Anticommutation bounds for the Kitaev–Γ model on a 10-site fragment of the honeycomb lattice

With Pauli matrices X, Y, Z on 10 sites, H is the sum of
−4XᵢXⱼ − YᵢZⱼ − ZᵢYⱼ on i–j = 2–3, 4–5, 8–10
−4YᵢYⱼ − XᵢZⱼ − ZᵢXⱼ on i–j = 1–3, 2–5, 4–7, 9–10
−4ZᵢZⱼ − XᵢYⱼ − YᵢXⱼ on i–j = 3–6, 5–8, 7–9
Bound its lowest eigenvalue E₀.

Bounds, including those on the stars' eigenvalues, are rounded outwards (lower ones down, upper ones up). Percentages come from the printed bounds.

The 30 terms alone give E₀ ≥ −10×4 − 20×1 = −60. If strings P anticommute in pairs, (Σ cP)² = Σ c². Split H into such groups, and add up their minima:
  −4X₂X₃ − 4Y₁Y₃ − 4Z₃Z₆ ≥ −√48
  −Y₂Z₃ − Z₁X₃ − Y₃X₆ ≥ −√3
  −Z₂Y₃ − X₁Z₃ − X₃Y₆ ≥ −√3
  −4X₄X₅ − 4Y₂Y₅ − 4Z₅Z₈ ≥ −√48
  −Y₄Z₅ − Z₂X₅ − Y₅X₈ ≥ −√3
  −Z₄Y₅ − X₂Z₅ − X₅Y₈ ≥ −√3
  −4X₈X₁₀ − 4Y₉Y₁₀ ≥ −√32
  −Y₈Z₁₀ − Z₉X₁₀ ≥ −√2
  −Z₈Y₁₀ − X₉Z₁₀ ≥ −√2
  −4Y₄Y₇ − 4Z₇Z₉ ≥ −√32
  −X₄Z₇ − X₇Y₉ ≥ −√2
  −Z₄X₇ − Y₇X₉ ≥ −√2
So E₀ ≥ −2×√48 − 4×√3 − 2×√32 − 4×√2 ≥ −37.756.

Or split H into stars, each with half of each of one site's bonds. Their lowest eigenvalues are at least −3 for {1,6}, −4.071 for {2,4,7,8,9,10} and −5.063 for {3,5}, so E₀ ≥ −40.552.

From above, take a stabilizer state with Y₂Y₅ = X₂Z₅ = Y₄Y₇ = X₄Z₇ = Y₉Y₁₀ = X₉Z₁₀ = Z₃Z₆ = X₃Y₆ = +1. Then Z₂X₅ = Y₂Y₅·X₂Z₅ = +1, Z₄X₇ = Y₄Y₇·X₄Z₇ = +1, Z₉X₁₀ = Y₉Y₁₀·X₉Z₁₀ = +1 and Y₃X₆ = Z₃Z₆·X₃Y₆ = +1. The other 18 terms average 0, as each anticommutes with one of these (X₂X₃ with Y₂Y₅, Y₂Z₃ with X₂Z₅, Z₂Y₃ with Y₂Y₅, X₄X₅ with Y₂Y₅, Y₄Z₅ with Y₂Y₅, Z₄Y₅ with X₂Z₅, X₈X₁₀ with Y₉Y₁₀, Y₈Z₁₀ with Y₉Y₁₀, …). So E₀ ≤ −4×4 − 8×1 = −24.

Diagonalization certifies −33.93825 ≤ E₀ ≤ −33.93824. Relative to that upper bound, the groups are 11% off, the stars 19% and the stabilizer state 29%. A moment bound minimizes ⟨H⟩ requiring only ⟨O†O⟩ ≥ 0, for O in the span of 1 and:
  the 30 single Paulis (405 moments after symmetry): E₀ ≥ −58.821, 73% off
  the 30 terms, knowing only which anticommute (Lovász): E₀ ≥ −37.756, 11% off
  the terms, with their true products (363 moments): E₀ ≥ −36.996, 9.0% off
  + all strings on a site or bond (3078 moments, 7 s): E₀ ≥ −35.239, 3.8% off

Uncertified means of each type of term:
term | Lovász | last relaxation | a ground state
XX | 0.620 | 0.585 | 0.548
YZ | 0.620 | 0.506 | 0.466
ZY | 0.620 | 0.524 | 0.472
YY | 0.642 | 0.636 | 0.620
XZ | 0.642 | 0.597 | 0.595
ZX | 0.642 | 0.592 | 0.587
ZZ | 0.620 | 0.595 | 0.581
XY | 0.620 | 0.490 | 0.474
YX | 0.620 | 0.530 | 0.501